The one-dimensional soft-Coulomb model of [He–He–H]⁺

Four electrons on a continuous line repel by w(r) = 1/√(r² + 0.25), in atomic units. Fixed nuclei of charges 2, 2 and 1 at x = −3.25, −0.75 and 3.25 attract each with v(x) = −2/√((x + 3.25)² + 0.25) − 2/√((x + 0.75)² + 0.25) − 1/√((x − 3.25)² + 0.25). E is the lowest singlet, and E′ the lowest triplet. Nuclear repulsion is not included.

Bounds, including those on v, orbital energies and Onsager's cost, are rounded outwards (lower ones down, upper ones up). Gaps and the percentage recovered come from the printed numbers.

Cutting the line at ±10 with Neumann conditions can only lower E, and v ≥ −0.587 outside. With one, two, three or four electrons out there, their repulsion dropped and the rest bounded as below, the energy is at least −9.068 − 0.587 = −9.655, −7.022 − 2 × 0.587 = −8.196, −3.851 − 3 × 0.587 = −5.612 or −4 × 0.587 = −2.348. So a lower bound for |x| < 10 holds on the whole line, up to −9.655.

At the nuclei, v(−3.25) = −4 − 2/√6.5 − 1/√42.5 = −4.938, v(−0.75) = −2/√6.5 − 4 − 1/√16.25 = −5.033 and v(3.25) = −2/√42.5 − 2/√16.25 − 2 = −2.803. Inside the cuts, orbitals 1 to 6 have energies of at least −3.851, −3.574, −2.259, −2.021, −1.627, −1.214. Dropping w gives E ≥ −2 × 3.851 − 2 × 3.574 = −14.850.

Onsager: w is positive definite, so the four electrons with countercharges 1.3, 1.3 and 0.4 at −3.25, −0.75 and 3.25 have energy ≥ 0, self-terms included. In place of their repulsion, v becomes −0.7/√((x + 3.25)² + 0.25) − 0.7/√((x + 0.75)² + 0.25) − 0.6/√((x − 3.25)² + 0.25), at a cost of ½(4 + 1.3² + 1.3² + 0.4²)w(0) + 1.69w(2.5) + 0.52w(4) + 0.52w(6.5) ≤ 8.412. The new levels inside the cuts give E ≥ −2 × 1.304 − 2 × 1.014 − 8.412 = −13.048, recovering 41% of w's effect (about 4.41).

A preliminary trial state gives E ≤ −10.41. Bazley's inequality w ≥ P[P(w + c)⁻¹P]⁻¹P − c holds for any projection P and shift c > 0. If P keeps the orbital products with energy under the cutoff −10.41 + 6c, all others stay at or above −10.41, and a finite matrix gives the bound. Projected singly, the pairs in the orbitals (1,1,2,2), even or odd under exchange, would trade means for harmonic means:
pair | number | ⟨w⟩ | 1/⟨1/(w + 0.1)⟩ − 0.1
(1,1) even | 1 | 0.992 | 0.731
(1,2) odd | 3 | 0.872 − 0.399 ≈ 0.473 | 0.429
(1,2) even | 1 | 0.872 + 0.399 ≈ 1.271 | 1.021
(2,2) even | 1 | 0.965 | 0.644
First order is about −14.850 + 0.992 + 3 × 0.473 + 1.271 + 0.965 ≈ −10.203. The cutoff −9.81 keeps 113 singlets and gives −10.530. The best trial state's main configurations in the first eight orbitals have these uncertified weights.
orbitals | energy | in that matrix's lowest state | in the best trial state
(1,1,2,2) | −2 × 3.851 − 2 × 3.574 = −14.850 | 0.6809 | 0.4892
(1,1,2,4) | −2 × 3.851 − 3.574 − 2.021 = −13.297 | 0.2217 | 0.3955
(1,2,2,3) | −3.851 − 2 × 3.574 − 2.259 = −13.258 | 0.0458 | 0.0361
(1,1,2,3) | −2 × 3.851 − 3.574 − 2.259 = −13.535 | 0.0107 | 0.0215
(1,2,2,4) | −3.851 − 2 × 3.574 − 2.021 = −13.020 | 0.0135 | 0.0203
(1,1,2,6) | −2 × 3.851 − 3.574 − 1.214 = −12.490 | 0.0044 | 0.0064
(1,2,3,4) | −3.851 − 3.574 − 2.259 − 2.021 = −11.705 | 0.0032 | 0.0062
all others | – | 0.0198 | 0.0248

Rayleigh–Ritz with walls at ±10 gives upper bounds, and gaps are relative to w's effect, 4.41.
c | cutoff | Neumann states | lower | upper | gap | time
0.1 | −9.81 | 113 | −10.53 | −10.42 | 2.5% | 0.15 s
0.3 | −8.61 | 282 | −10.492 | −10.436 | 1.3% | 0.25 s
0.7 | −6.21 | 1179 | −10.464 | −10.442 | 0.50% | 2.3 s
At the fixed cutoff −8.61, c = 0.015 gives −10.513, c = 0.15 gives −10.501, c = 0.3 gives −10.492 and c = 0.33 gives only the omitted states' −8.61 − 6 × 0.33 = −10.59. Altogether −10.464 ≤ E ≤ −10.442.

The same method encloses the other state.
state | bound without w (inside the cuts) | main orbitals and weight | lower | upper | minus E
lowest triplet | −13.535 | (1,1,2,4), 83% | −10.427 | −10.410 | [0.015, 0.054]

Moving the three nuclei gives:
spacings | nuclear repulsion | that plus E | E′ − E (≥ 0 by Lieb–Mattis)
1.5, 3 | 4w(1.5) + 2w(3) + 2w(4.5) = 3.6291 | [−8.168, −8.135] | [0.010, 0.076]
2, 3.5 | 4w(2) + 2w(3.5) + 2w(5.5) = 2.8681 | [−8.145, −8.115] | [0, 0.055]
2.5, 4 | 4w(2.5) + 2w(4) + 2w(6.5) = 2.3719 | [−8.093, −8.070] | [0.015, 0.054]
3, 4.5 | 4w(3) + 2w(4.5) + 2w(7.5) = 2.0230 | [−8.128, −8.063] | [0.036, 0.147]
4, 5.5 | 4w(4) + 2w(5.5) + 2w(9.5) = 1.5647 | [−8.141, −8.072] | [0.101, 0.220]